Bound states of a network with eight attractive vertices and one lead

The wires are AC, AD, BI, CE, DH, EF, EH, FG, FI of length 1; AB, HI of length 2. A half-infinite lead starts at C. A continuous ψ has the energy ∫ψ′² + Σαψ(vertex)², with α = −1 at A, B, C, D, E, G, H and I; α = 0 at F. Count the levels λ = −κ² below the continuum, and bound them.

Bounds on λ and κ are rounded outwards (lower ones down, upper ones up), and for the supersolution κ coth κℓ is rounded down and κ/sinh κℓ up. Percentages and factors come from the printed bounds, and are rounded up.

For given vertex values, named after the vertices, the least energy is approached with ψ linear on the wires and nearly constant on the leads:

3A²/2 + B²/2 + C² + D² + 2E² + 3F² + 3H²/2 + 3I²/2 − AB − 2AC − 2AD − 2BI − 2CE − 2DH − 2EF − 2EH − 2FG − 2FI − HI
= (1/2)(B − A − 2I)² + (C − A − E)² + (D − A − H)² − (A + E + H + I)² + (3/2)(H + I/3)² + 2(E − F/2 + I/2)² − (1/6)(I + 3F)² + 4(F − G/4)² − (1/4)G².

With three negative squares, there are exactly three negative levels.

Cutting every wire at its midpoint lowers all levels, and forcing ψ = 0 at a vertex's neighbours raises the lowest. Either way, each attractive vertex is left at the centre of a star, whose κ solves one equation.

vertex | cut star | pinned star
A, H, I | κ[2 tanh(κ/2) + tanh(κ)] = 1, κ ≤ 0.745 | unbound: Σ1/ℓ = 5/2 ≥ 1
B | κ[tanh(κ/2) + tanh(κ)] = 1, κ ≤ 0.888 | unbound: Σ1/ℓ = 3/2 ≥ 1
C | κ[1 + 2 tanh(κ/2)] = 1, κ ≤ 0.624 | unbound: Σ1/ℓ = 2 ≥ 1
D | κ[2 tanh(κ/2)] = 1, κ ≤ 1.044 | unbound: Σ1/ℓ = 2 ≥ 1
E | κ[3 tanh(κ/2)] = 1, κ ≤ 0.84 | unbound: Σ1/ℓ = 3 ≥ 1
G | κ[tanh(κ/2)] = 1, κ ≤ 1.544 | unbound: Σ1/ℓ = 1 ≥ 1

So λ₁ ≥ −2.39. No pinned star binds, though the network does.

For given vertex values, the least energy plus κ²∫ψ² is a quadratic form. Its matrix Q has the diagonal α + κ×(leads) + Σκ coth κℓ and the off-diagonals −κ/sinh κℓ. At κ = 0.93, (κ coth κℓ, κ/sinh κℓ) is (1.272, 0.870) for ℓ = 1; (0.976, 0.297) for ℓ = 2. Rounded down and applied to (10, 15, 10, 13, 17, 31, 100, 13, 18), Q gives

A: 2.520×10 − 0.297×15 − 0.870×(10 + 13) = 0.735
B: 1.248×15 − 0.297×10 − 0.870×18 = 0.09
C: 2.474×10 − 0.870×(10 + 17) = 1.25
D: 1.544×13 − 0.870×(10 + 13) = 0.062
E: 2.816×17 − 0.870×(10 + 31 + 13) = 0.892
F: 3.816×31 − 0.870×(17 + 100 + 18) = 0.846
G: 0.272×100 − 0.870×31 = 0.23
H: 2.520×13 − 0.870×(13 + 17) − 0.297×18 = 1.314
I: 2.520×18 − 0.870×(15 + 31) − 0.297×13 = 1.479

Such a positive vector with no negative row (a supersolution) makes Q positive semidefinite, so λ₁ ≥ −0.8649. In general Q has one negative pivot for each level below −κ². Take the pivots from A to I.

At κ = 0.918 they are 2.50, 1.20, 2.14, 1.17, 2.43, 3.49, 0.048, 1.27, 0.0041, and at 0.917 the negative one is I's −0.037, so −0.8428 ≤ λ₁ ≤ −0.8408.
At κ = 0.687 they are 2.09, 0.867, 1.55, 0.737, 1.81, 2.98, −0.134, 0.210, 0.023, and at 0.686 the negative ones are G's −0.14 and I's −0.079, so −0.4720 ≤ λ₂ ≤ −0.4705.
At κ = 0.138 they are 1.53, 0.359, 0.209, −4.16, 2.10, 2.55, −0.384, 1.76, 0.0013, and at 0.137 the negative ones are D's −4.2, G's −0.38 and I's −0.00067, so −0.01905 ≤ λ₃ ≤ −0.01876.

Against those upper bounds, κ² of the deepest cut stars overstates the binding energies by at most a factor of 2.9, a factor of 2.4 and a factor of 43, and the supersolution, with κ set just above the numerical ground state's, overstates the first by at most 2.9%.

With R the inverse of the zero-energy form's matrix, changing one α by −1/Rᵥᵥ makes that form singular, and a level passes through zero.

vertex | α | Rᵥᵥ | the count becomes
A | −1 | 0 | 3 for every α
B | −1 | −18 | 2 for α ≥ −17/18 ≈ −0.944
C | −1 | −2 | 2 for α ≥ −1/2
D | −1 | −1 | 2 for α ≥ 0
E | −1 | −1 | 2 for α ≥ 0
F | 0 | 0 | 3 for every α
G | −1 | −4 | 2 for α ≥ −3/4
H | −1 | 0 | 3 for every α
I | −1 | −6 | 2 for α ≥ −5/6 ≈ −0.833